Ising triangular prism of six spins with a mode that reaches three spins

With Pauli matrices X, Y, Z, and no cut-off on the quanta, whose energy is the unit,
H = h + a†a + gV(a + a†), g = 0.5,
h = X₁ + X₂ + X₃ + X₄ + X₅ + X₆ − 0.25(Z₁Z₂ + Z₁Z₃ + Z₁Z₄ + Z₂Z₃ + Z₂Z₅ + Z₃Z₆ + Z₄Z₅ + Z₄Z₆ + Z₅Z₆),
V = Z₁ + Z₃ + Z₄.
Enclose the lowest energy E.

Bounds are rounded outwards (lower ones down, upper ones up). Gaps come from the printed numbers.

h has the lowest level −6.160. With |A|² = A†A, dropping |a + gV|² leaves h − 0.25V² ≥ −7.384, where
V² = 3 + 2(Z₁Z₃ + Z₁Z₄ + Z₃Z₄).
The bound ignores the commutators
C = [h, V] = −2i(Y₁ + Y₃ + Y₄),
D = [V, C] = −4(X₁ + X₃ + X₄),
C†C = 12 + 8(Y₁Y₃ + Y₁Y₄ + Y₃Y₄).

Eigenstates have ⟨[H, Va]⟩ = ⟨(C − V)a − gV²⟩ = 0. Adding cg times this and its adjoint turns the square into |a + g(1 − c)V − gcC|², and leaves h − g²[(1 + c²)V² − c(1 − c)D + c²C†C]. Its lowest level, a lower bound on E for any c, is at least −7.207 at c = 0.1, −7.163 at 0.15, −7.147 at 0.2, −7.161 at 0.25 and −7.205 at 0.3 (near the best of eleven values tried, 20 ms in all). For c = 0.2 the operator is
h − 0.26V² + 0.04D − 0.01C†C = −0.9 + 0.84(X₁ + X₃ + X₄) + X₂ + X₅ + X₆ − 0.25(Z₁Z₂ + Z₂Z₃ + Z₂Z₅ + Z₃Z₆ + Z₄Z₅ + Z₄Z₆ + Z₅Z₆) − 0.08(Y₁Y₃ + Y₁Y₄ + Y₃Y₄) − 0.77(Z₁Z₃ + Z₁Z₄) − 0.52Z₃Z₄.

The adiabatic bound works with the coordinate q = (a + a†)/2 instead. The zero-point energy of an oscillator of frequency κ gives a†a ≥ (1 − κ²)q² − (1 − κ)/2, and what is left can be minimized at each q. The lowest level of h + qV is concave in q, so it lies above its chords, and its slope is at most 3 in size. At q = 0, ±0.25, …, ±1.75 it is at least −6.16, −6.314, −6.7, −7.213, −7.798, −8.426, −9.082, −9.757. With κ = 0.15 the worst piece is −5.146 − 2.624q + 0.9775q² − 0.425, at q ≈ 1.342, so E ≥ −7.332. A finer and wider grid gives −7.329 at κ = 0.15, and a coherent state at q = 1.3125 gives E ≤ −6.864.

Ritz gives −6.522 with 1 quantum, −6.711 with 2, −6.896 with 4 and −6.95040 with 8. From below, E ≥ x if every 64×64 pivot Fₙ = h + n − x − (n + 1)g²VFₙ₊₁⁻¹V is positive, where a completed square shows Fₙ ≥ n/2 for large n. With that and Ritz at 23 quanta, E is in [−6.9509330, −6.9509329] (0.1 s). Relative to the shift from h's level (≈ 0.791) the gaps are 55% (square), 25% (commutator) and 48% (adiabatic).

uncertified means | h | V² | D | C†C
lowest level at c = 0 | −5.87 | 6.07 | 9.39 | 5.59
at c = 0.2 | −5.68 | 6.70 | 8.32 | 5.55
Ritz state, with ⟨a†a⟩ ≈ 1.3 | −5.36 | 6.93 | 6.95 | 11.16

As g varies, with the lower bounds on the left:
g | square | commutator (c) | adiabatic (κ) | E | coherent state
0.125 | −6.220 | −6.199 (0.25) | −6.203 (0.92) | [−6.185, −6.184] | −6.159
0.25 | −6.411 | −6.329 (0.25) | −6.345 (0.65) | [−6.268, −6.267] | −6.159
0.375 | −6.775 | −6.603 (0.25) | −6.664 (0.3) | [−6.463, −6.462] | −6.256
0.5 | −7.384 | −7.147 (0.2) | −7.329 (0.15) | [−6.951, −6.950] | −6.864
0.75 | −9.610 | −9.436 (0.1) | −9.803 (0.05) | [−9.330, −9.329] | −9.314
1 | −13.255 | −13.159 (0.05) | −13.595 (0.05) | [−13.103, −13.102] | −13.096